A sum of squares for six Majorana fermions with seven couplings

The γᵢ are Hermitian, with γᵢγⱼ + γⱼγᵢ = 2δᵢⱼ, and act on 8 states, of both fermion parities. A string is a Hermitian product such as iγ₁γ₂, and squares to 1. Enclose the lowest eigenvalue E₀ of
  (a) H = iγ₂γ₄ + iγ₃γ₅ + iγ₄γ₆ − γ₁γ₂γ₃γ₄ + γ₁γ₃γ₅γ₆ + γ₁γ₄γ₅γ₆ − γ₂γ₃γ₅γ₆
  (b) H = 2iγ₂γ₄ − iγ₃γ₅ − iγ₄γ₆ − 2γ₁γ₂γ₃γ₄ + 2γ₁γ₃γ₅γ₆ − γ₁γ₄γ₅γ₆ − γ₂γ₃γ₅γ₆
  (c) H = −iγ₂γ₄ − 2iγ₃γ₅ + 3iγ₄γ₆ + 3γ₁γ₂γ₃γ₄ − 2γ₁γ₃γ₅γ₆ − 3γ₁γ₄γ₅γ₆ + 3γ₂γ₃γ₅γ₆

Bounds are rounded outwards (lower ones down, upper ones up). Unless stated otherwise, percentages come from the rounded numbers as printed.

(a) Giving each term its own lowest eigenvalue, E₀ ≥ −7. The aim is to write the energy as a constant plus squares A†A, whose means cannot be negative. Take
  A₁ = 1 + 3iγ₄γ₆ + γ₂γ₆ + iγ₁γ₅ − iγ₁γ₃γ₄γ₅ + iγ₂γ₃γ₄γ₅
    A₁†A₁ = 14 + 6iγ₄γ₆ + 2iγ₁γ₅ + 6iγ₂γ₄ + 6γ₁γ₄γ₅γ₆ + 6γ₁γ₃γ₅γ₆ − 6γ₂γ₃γ₅γ₆ − 2iγ₁γ₂γ₃γ₄γ₅γ₆ + 2γ₁γ₂γ₃γ₄
  A₂ = 4 − 5γ₁γ₂γ₃γ₄ + 3iγ₁γ₂γ₄γ₅ − iγ₂γ₃γ₄γ₅
    A₂†A₂ = 51 − 40γ₁γ₂γ₃γ₄ + 30iγ₃γ₅ − 10iγ₁γ₅
Let W = 5A₁†A₁ + A₂†A₂, and compare it with the energy term by term:
operator | coefficient in W | in 30H
iγ₂γ₄ | 5·6 = 30 | 30
iγ₃γ₅ | 30 | 30
iγ₄γ₆ | 5·6 = 30 | 30
γ₁γ₂γ₃γ₄ | 5·2 − 40 = −30 | −30
γ₁γ₃γ₅γ₆ | 5·6 = 30 | 30
γ₁γ₄γ₅γ₆ | 5·6 = 30 | 30
γ₂γ₃γ₅γ₆ | 5·(−6) = −30 | −30
iγ₁γ₅ | 5·2 − 10 = 0 | 0
iγ₁γ₂γ₃γ₄γ₅γ₆ | 5·(−2) = −10 | 0
1 | 5·14 + 51 = 121 | 0
So 30H = W − 121 + 10iγ₁γ₂γ₃γ₄γ₅γ₆. As ⟨W⟩ ≥ 0 and no string's mean exceeds 1 in size, E₀ ≥ (−121 − 10)/30 = −131/30 ≥ −4.3667.

For an upper bound, start from the state with iγ₂γ₄ = iγ₃γ₅ = iγ₁γ₆ = −1. With c = cos θ and s = sin θ, U = exp(iθG/2) has U†PU = cP + i·sPG if P anticommutes with G. Apply U in turn for
  G = γ₁γ₂γ₄γ₅, c₁ = 21/29, s₁ = 20/29
  G = iγ₁γ₂, c₂ = 4/5, s₂ = −3/5
  G = iγ₂γ₆, c₃ = 24/25, s₃ = −7/25
  G = γ₁γ₃γ₄γ₆, c₄ = 40/41, s₄ = 9/41
Only products of the fixed strings have nonzero means in the starting state, so ⟨iγ₂γ₄⟩ = ⟨γ₁γ₃γ₅γ₆⟩ = −c₂c₃c₄ = −768/1025, ⟨iγ₃γ₅⟩ = −c₁c₄ − s₁s₂c₃s₄ = −18408/29725, ⟨iγ₄γ₆⟩ = c₂s₃ = −28/125, ⟨γ₁γ₂γ₃γ₄⟩ = s₁c₃c₄ − c₁s₂s₄ = 4407/5945, ⟨γ₁γ₄γ₅γ₆⟩ = s₁s₂c₃c₄ − c₁s₄ = −3249/5945, ⟨γ₂γ₃γ₅γ₆⟩ = −s₂ = 3/5. This gives ⟨H⟩ = −768/1025 − 18408/29725 − 28/125 − 4407/5945 − 768/1025 − 3249/5945 − 3/5 ≤ −4.2296.

Hence −4.3667 ≤ E₀ ≤ −4.2296, a gap of 3.2% of the trial energy's depth below the spectrum's mean (at 0). Numerically (uncertified) E₀ ≈ −4.3022, so the upper bound has 53% of the slack. Of the unrounded lower bound's slack in the ground state, in shares rounded to add up, the squares in turn hold 62%, 38%, and the leftover terms 0%.

(b) Term by term, E₀ ≥ −10. Take
  A₁ = 1 − 4iγ₄γ₆ − 2γ₂γ₆ + iγ₁γ₅ + 2iγ₁γ₃γ₄γ₅ − iγ₂γ₃γ₄γ₅
    A₁†A₁ = 27 − 8iγ₄γ₆ + 2iγ₁γ₅ + 16iγ₂γ₄ − 8γ₁γ₄γ₅γ₆ + 16γ₁γ₃γ₅γ₆ − 8γ₂γ₃γ₅γ₆ − 8iγ₁γ₂γ₃γ₄γ₅γ₆ − 2γ₁γ₂γ₃γ₄
  A₂ = 10 − 4iγ₃γ₅ − 7γ₁γ₂γ₃γ₄ − iγ₁γ₅
    A₂² = 166 − 80iγ₃γ₅ − 140γ₁γ₂γ₃γ₄ − 20iγ₁γ₅
Let W = 10A₁†A₁ + A₂²:
operator | in W | in 80H
iγ₂γ₄ | 10·16 = 160 | 160
iγ₃γ₅ | −80 | −80
iγ₄γ₆ | 10·(−8) = −80 | −80
γ₁γ₂γ₃γ₄ | 10·(−2) − 140 = −160 | −160
γ₁γ₃γ₅γ₆ | 10·16 = 160 | 160
γ₁γ₄γ₅γ₆ | 10·(−8) = −80 | −80
γ₂γ₃γ₅γ₆ | 10·(−8) = −80 | −80
iγ₁γ₅ | 10·2 − 20 = 0 | 0
iγ₁γ₂γ₃γ₄γ₅γ₆ | 10·(−8) = −80 | 0
1 | 10·27 + 166 = 436 | 0
So 80H = W − 436 + 80iγ₁γ₂γ₃γ₄γ₅γ₆. Thus E₀ ≥ (−436 − 80)/80 = −6.45.

For an upper bound, start from the state with iγ₁γ₃ = iγ₂γ₄ = iγ₅γ₆ = −1. Apply U in turn for
  G = γ₁γ₂γ₄γ₅, c₁ = 15/17, s₁ = 8/17
  G = iγ₂γ₆, c₂ = 40/41, s₂ = 9/41
Then ⟨iγ₂γ₄⟩ = ⟨γ₁γ₃γ₅γ₆⟩ = −c₂ = −40/41, ⟨iγ₃γ₅⟩ = s₁ = 8/17, ⟨iγ₄γ₆⟩ = s₂ = 9/41, ⟨γ₁γ₂γ₃γ₄⟩ = c₁c₂ = 600/697, ⟨γ₁γ₄γ₅γ₆⟩ = ⟨γ₂γ₃γ₅γ₆⟩ = 0. This gives ⟨H⟩ = 2·(−40/41) − 8/17 − 9/41 − 2·(600/697) + 2·(−40/41) = −4401/697 ≤ −6.3142.

Hence −6.45 ≤ E₀ ≤ −6.3142, a gap of 2.2% of the trial energy's depth below the spectrum's mean (at 0). Numerically E₀ ≈ −6.3499, so the lower bound has 74% of the slack. The squares hold 26%, 74%, and the leftover terms 0%.

(c) Term by term, E₀ ≥ −17. Take
  A₁ = 4 − iγ₂γ₄ + 3iγ₄γ₆ − 2γ₁γ₃γ₅γ₆ − iγ₂γ₆
    A₁² = 31 − 8iγ₂γ₄ + 24iγ₄γ₆ − 16γ₁γ₃γ₅γ₆ − 8iγ₂γ₆ − 4iγ₁γ₂γ₃γ₄γ₅γ₆
  A₂ = 1 + γ₁γ₂γ₃γ₄ − γ₁γ₄γ₅γ₆ + 2γ₂γ₃γ₅γ₆ + iγ₂γ₆
    A₂² = 8 + 6γ₁γ₂γ₃γ₄ − 6γ₁γ₄γ₅γ₆ + 6γ₂γ₃γ₅γ₆ + 2iγ₂γ₆ − 4iγ₃γ₅
Let W = A₁² + 4A₂²:
operator | in W | in 8H
iγ₂γ₄ | −8 | −8
iγ₃γ₅ | 4·(−4) = −16 | −16
iγ₄γ₆ | 24 | 24
γ₁γ₂γ₃γ₄ | 4·6 = 24 | 24
γ₁γ₃γ₅γ₆ | −16 | −16
γ₁γ₄γ₅γ₆ | 4·(−6) = −24 | −24
γ₂γ₃γ₅γ₆ | 4·6 = 24 | 24
iγ₂γ₆ | −8 + 4·2 = 0 | 0
iγ₁γ₂γ₃γ₄γ₅γ₆ | −4 | 0
1 | 31 + 4·8 = 63 | 0
So 8H = W − 63 + 4iγ₁γ₂γ₃γ₄γ₅γ₆. Thus E₀ ≥ (−63 − 4)/8 = −67/8 = −8.375.

For an upper bound, start from the uniform mixture with iγ₃γ₅ = 1, iγ₄γ₆ = −1. Apply U in turn for
  G = γ₁γ₃γ₄γ₆, c₁ = 3/5, s₁ = 4/5
  G = γ₁γ₃γ₄γ₅, c₂ = 12/13, s₂ = −5/13
  G = γ₁γ₂γ₄γ₅, c₃ = 24/25, s₃ = 7/25
Then ⟨iγ₂γ₄⟩ = ⟨γ₂γ₃γ₅γ₆⟩ = 0, ⟨iγ₃γ₅⟩ = c₁c₃ = 72/125, ⟨iγ₄γ₆⟩ = −c₂c₃ = −288/325, ⟨γ₁γ₂γ₃γ₄⟩ = −c₁s₃ = −21/125, ⟨γ₁γ₃γ₅γ₆⟩ = −s₂ = 5/13, ⟨γ₁γ₄γ₅γ₆⟩ = s₁c₂c₃ = 1152/1625. This gives ⟨H⟩ = −2·(72/125) + 3·(−288/325) + 3·(−21/125) − 2·(5/13) − 3·(1152/1625) ≤ −7.2104.

Hence −8.375 ≤ E₀ ≤ −7.2104, a gap of 16% of the trial energy's depth below the spectrum's mean (at 0). Numerically E₀ ≈ −8.1347, so the upper bound has 79% of the slack. The squares hold 19%, 81%, and the leftover terms 0%.